Local energies for the transverse-field Ising model on a triangle with three tails

The bonds ⟨ij⟩ are 1–2, 1–3, 1–4, 2–3, 2–5, 3–6. With Pauli matrices, H = Σ J ZᵢZⱼ − Σ h Xᵢ. Enclose the lowest eigenvalue E₀ for
  (a) J = 1 on 1–2, 1–3, 2–3 and −1 elsewhere; h = 4
  (b) J = 1; h = 2

Bounds are rounded outwards (lower ones down, upper ones up). Percentages come from the rounded numbers as printed.

(a) No off-diagonal element is positive, so by Perron–Frobenius some ground state is nonnegative and has every symmetry. Up to the site permutations (1 2 3)(4 5 6) and (1 2)(4 5), and flipping all spins, the amplitudes (with their weights) are ψ₁ on ↑↑↑↑↑↑ (2), ψ₂ on ↓↑↑↑↑↑ (6), ψ₃ on ↑↑↑↓↑↑ (6), ψ₄ on ↓↓↑↑↑↑ (6), ψ₅ on ↓↑↑↓↑↑ (6), ψ₆ on ↓↑↑↑↓↑ (12), ψ₇ on ↑↑↑↓↓↑ (6), ψ₈ on ↓↓↓↑↑↑ (2), ψ₉ on ↓↓↑↓↑↑ (12), ψ₁₀ on ↓↓↑↑↑↓ (6). The weight w counts the configurations that share an amplitude. H is symmetric for the squared norm Σ wψ², and ⟨H⟩ = Σ wψ(Hψ)/Σ wψ². On the amplitudes, H acts as
  (Hψ)₁ = −12ψ₂ − 12ψ₃
  (Hψ)₂ = −4ψ₁ − 2ψ₂ − 8ψ₄ − 4ψ₅ − 8ψ₆
  (Hψ)₃ = −4ψ₁ + 2ψ₃ − 4ψ₅ − 8ψ₆ − 8ψ₇
  (Hψ)₄ = −8ψ₂ − 4ψ₈ − 8ψ₉ − 4ψ₁₀
  (Hψ)₅ = −4ψ₂ − 4ψ₃ − 4ψ₅ − 16ψ₉
  (Hψ)₆ = −4ψ₂ − 4ψ₃ − 8ψ₉ − 8ψ₁₀
  (Hψ)₇ = −8ψ₃ + 4ψ₇ − 4ψ₈ − 8ψ₉ − 4ψ₁₀
  (Hψ)₈ = −12ψ₄ − 12ψ₇ + 6ψ₈
  (Hψ)₉ = −4ψ₄ − 8ψ₅ − 8ψ₆ − 4ψ₇ − 2ψ₉
  (Hψ)₁₀ = −4ψ₄ − 16ψ₆ − 4ψ₇ + 2ψ₁₀
The row sums are −24, −26, −22, −24, −28, −24, −20, −18, −26, −22, so E₀ ≥ −28 (Gershgorin).

For any positive ψ, the lowest level is a weighted average of the entry-by-entry ratios Hψ/ψ, as the overlap of ψ with that nonnegative ground state shows. So the least ratio is a lower bound (Barta), while ⟨H⟩ is an upper bound. ψ = (15, 17, 14, 15, 20, 15, 12, 11, 17, 13) gives Hψ = (−372, −414, −328, −368, −476, −364, −296, −258, −422, −322), with ratios of about −24.8, −24.35, −23.43, −24.53, −23.8, −24.27, −24.67, −23.45, −24.82, −24.77. The least gives E₀ ≥ −422/17 ≥ −24.8236, and ⟨H⟩ = (−11160 − 42228 − 27552 − 33120 − 57120 − 65520 − 21312 − 5676 − 86088 − 25116)/(450 + 1734 + 1176 + 1350 + 2400 + 2700 + 864 + 242 + 3468 + 1014) ≤ −24.3467.

ψ = (60, 68, 54, 61, 78, 60, 49, 44, 69, 53) gives Hψ = (−1464, −1656, −1316, −1484, −1904, −1464, −1176, −1056, −1682, −1294), with ratios of about −24.4, −24.35, −24.37, −24.33, −24.41, −24.4, −24, −24, −24.38, −24.42. The least gives E₀ ≥ −1294/53 ≥ −24.4151, and ⟨H⟩ = (−175680 − 675648 − 426384 − 543144 − 891072 − 1054080 − 345744 − 92928 − 1392696 − 411492)/(7200 + 27744 + 17496 + 22326 + 36504 + 43200 + 14406 + 3872 + 57132 + 16854) ≤ −24.3536.

Hence −24.4151 ≤ E₀ ≤ −24.3536, a gap of 0.30% of the trial energy's depth below the best unsymmetrized configuration (at −4). Numerically (uncertified) E₀ ≈ −24.3541, so the lower bound has over 99% of the slack.

(b) Now
  (Hψ)₁ = 6ψ₁ − 6ψ₂ − 6ψ₃
  (Hψ)₂ = −2ψ₁ − 4ψ₄ − 2ψ₅ − 4ψ₆
  (Hψ)₃ = −2ψ₁ + 4ψ₃ − 2ψ₅ − 4ψ₆ − 4ψ₇
  (Hψ)₄ = −4ψ₂ − 2ψ₄ − 2ψ₈ − 4ψ₉ − 2ψ₁₀
  (Hψ)₅ = −2ψ₂ − 2ψ₃ + 2ψ₅ − 8ψ₉
  (Hψ)₆ = −2ψ₂ − 2ψ₃ − 2ψ₆ − 4ψ₉ − 4ψ₁₀
  (Hψ)₇ = −4ψ₃ + 2ψ₇ − 2ψ₈ − 4ψ₉ − 2ψ₁₀
  (Hψ)₈ = −6ψ₄ − 6ψ₇
  (Hψ)₉ = −2ψ₄ − 4ψ₅ − 4ψ₆ − 2ψ₇
  (Hψ)₁₀ = −2ψ₄ − 8ψ₆ − 2ψ₇ − 4ψ₁₀
The row sums are −6, −12, −8, −14, −10, −14, −10, −12, −12, −16, so E₀ ≥ −16.

ψ = (3, 4, 3, 5, 3, 5, 4, 4, 4, 6) gives Hψ = (−24, −52, −36, −62, −40, −64, −40, −54, −50, −82), with ratios of about −8, −13, −12, −12.4, −13.33, −12.8, −10, −13.5, −12.5, −13.67. The least gives E₀ ≥ −41/3 ≥ −13.6667, and ⟨H⟩ = (−144 − 1248 − 648 − 1860 − 720 − 3840 − 960 − 432 − 2400 − 2952)/(18 + 96 + 54 + 150 + 54 + 300 + 96 + 32 + 192 + 216) = −3801/302 ≤ −12.5860.

ψ = (7, 13, 9, 15, 10, 16, 10, 12, 12, 20) gives Hψ = (−90, −158, −102, −194, −120, −204, −128, −150, −154, −258), with ratios of about −12.86, −12.15, −11.33, −12.93, −12, −12.75, −12.8, −12.5, −12.83, −12.9. The least gives E₀ ≥ −194/15 ≥ −12.9334, and ⟨H⟩ = (−1260 − 12324 − 5508 − 17460 − 7200 − 39168 − 7680 − 3600 − 22176 − 30960)/(98 + 1014 + 486 + 1350 + 600 + 3072 + 600 + 288 + 1728 + 2400) ≤ −12.6620.

Hence −12.9334 ≤ E₀ ≤ −12.6620, a gap of 3.1% of the trial energy's depth below the best unsymmetrized configuration (at −4). Numerically E₀ ≈ −12.6737, so the lower bound has 96% of the slack.